Ground-state energy of soft matter in the plane with the harmonic contact repulsion max(0, 1 − r/2.1)²

Identical classical particles lie in the plane at mean density 1, with the pair energy v(r) = max(0, 1 − r/2.1)². They may coincide. Bound e₀, the infimum of the energy per particle e over all periodic configurations, with any cell and any number of particles in it.

Bounds are rounded outwards (lower ones down, upper ones up). Unless stated otherwise, gaps come from the printed bounds.

Poisson summation gives, for any smooth and rapidly falling radial h,
e = [ĥ(0) − h(0)]/2 + ½ Σ n (v − h)(r) + ½ Σ m ĥ(k),
where n is the mean number of partners at distance r, m ≥ 0 is the Bragg intensity at |k| > 0 (1 for each reciprocal vector of a lattice), and transforms use exp(−2πik·x). The first term is Cohn and Kumar's bound if h ≤ v and ĥ ≥ 0. Numerically v̂(0) = 2.309, and v̂ stays above −10⁻⁵ up to k = 4.

The best trial crystal from a wider scan, and four of its rivals, with each pair on a site costing v(0) = 1. Both v and e use the unrounded r, and e covers all shells, with the tail bounded.
crystal | per site | first three r (n) on other sites | v(r) | e, at most
centred rectangular (b/a = 1.8) | 1 | 1.054 (2), 1.085 (4), 1.844 (4) | 0.248, 0.233, 0.0149 | 0.75410
triangular | 1 | 1.075 (6), 1.861 (6), 2.149 (6) | 0.238, 0.0129, 0 | 0.75411
square | 1 | 1 (4), 1.414 (4), 2 (4) | 0.274, 0.107, 0.00227 | 0.7666
square | 2 | 1.414 (8), 2 (8), 2.828 (8) | 0.107, 0.00227, 0 | 0.936
triangular | 2 | 1.52 (12), 2.632 (12), 3.039 (12) | 0.0764, 0, 0 | 0.959

A certificate of degree 3. With x = 0.5πr² and y = πk²/0.5, the transform takes x, x², x³ times e⁻ˣ to 1 − y, 2 − 4y + y², 6 − 18y + 9y² − y³ times 0.5^(−1) e⁻ʸ. So
h = (0.709 + 0.117x + 0.235x² − 0.0395x³) e⁻ˣ has
ĥ = 0.5^(−1) (1.059 − 0.346y − 0.1205y² + 0.0395y³) e⁻ʸ.
Interval arithmetic proves h ≤ v and ĥ ≥ 0. It's nearly tight at r = 1.02 (v = 0.2645, h = 0.2644), r = 2.06 (v = 0.0003628, h = 0.0002948) and k = 0.69 (ĥ = 0.00031). With ĥ(0) = 2.1180 it gives e₀ ≥ 0.704.

Higher degrees, verified in the same way, with the best of five widths. Gaps are relative to the correlation energy, 0.4004, by which the upper bound undercuts the 1.1545 of uncorrelated particles. The shells (uncertified) are the first with a weight over 0.001 in the relaxed optimum, the cheapest n, m ≥ 0 that obey Poisson's formula to that degree. No configuration need have them.
degree | x/πr² | r (n) | k (m) | lower bound | gap | seconds (for that width)
3 | 0.5 | 1.017 (5.27), 2.058 (20.9) | 0.692 (0.67) | 0.7054 | 12% | 0.04
7 | 0.5 | 1.049 (5.32), 1.419 (1.24), 1.984 (10.5) | 0.666 (0.086), 1.081 (5.84) | 0.74748 | 1.7% | 0.06
15 | 0.8 | 1.057 (5.62), 1.595 (1.43), 1.986 (9.62) | 0.667 (0.089), 1.084 (5.88) | 0.74901 | 1.3% | 0.1
27 | 0.5 | 1.058 (5.63), 1.589 (1.38), 1.985 (9.63) | 0.667 (0.082), 1.083 (5.88) | 0.74904 | 1.3% | 0.2
41 | 1 | 1.053 (5.46), 1.227 (0.16), 1.596 (1.45) | 0.666 (0.1), 1.085 (5.85) | 0.74915 | 1.2% | 0.3
So 0.74915 ≤ e₀ ≤ 0.75410.

The gap, from unrounded values, shell by shell in the best trial state:
shell | n or m | share of gap
r = 1.054 | 2 | under 0.1%
r = 1.085 | 4 | 0.9%
r = 1.844 | 4 | 0.3%
k = 1.054 | 2 | 6.1%
k = 1.085 | 4 | under 0.1%
k = 1.844 | 4 | 9.3%
Farther shells supply 83.4%.

The last h also proves e₀ ≥ 1.081376ρ − 0.332226 at every density ρ.

The relaxed optimum ignores that particles are indivisible. Its shells, unrounded, give the count X in a random disc of area 3.3 the variance 0.129, but an integer with that mean has at least 0.21. Averaging (X − 3)(X − 4) ≥ 0 gives Yamada's condition Σ n γ(r) ≥ 7.8, where γ is the overlap of two such windows, which ends at r = 2.05. So h + λγ ≤ v adds 3.9λ to the bound. With λ ≈ 0.046 and a new h of degree 41, 0.75034 ≤ e₀ ≤ 0.75410, which closes 24% of the gap. The first shells move to r (n) = 1.043 (5.39), 1.574 (1.27), 1.926 (8.23), 2.074 (1.2).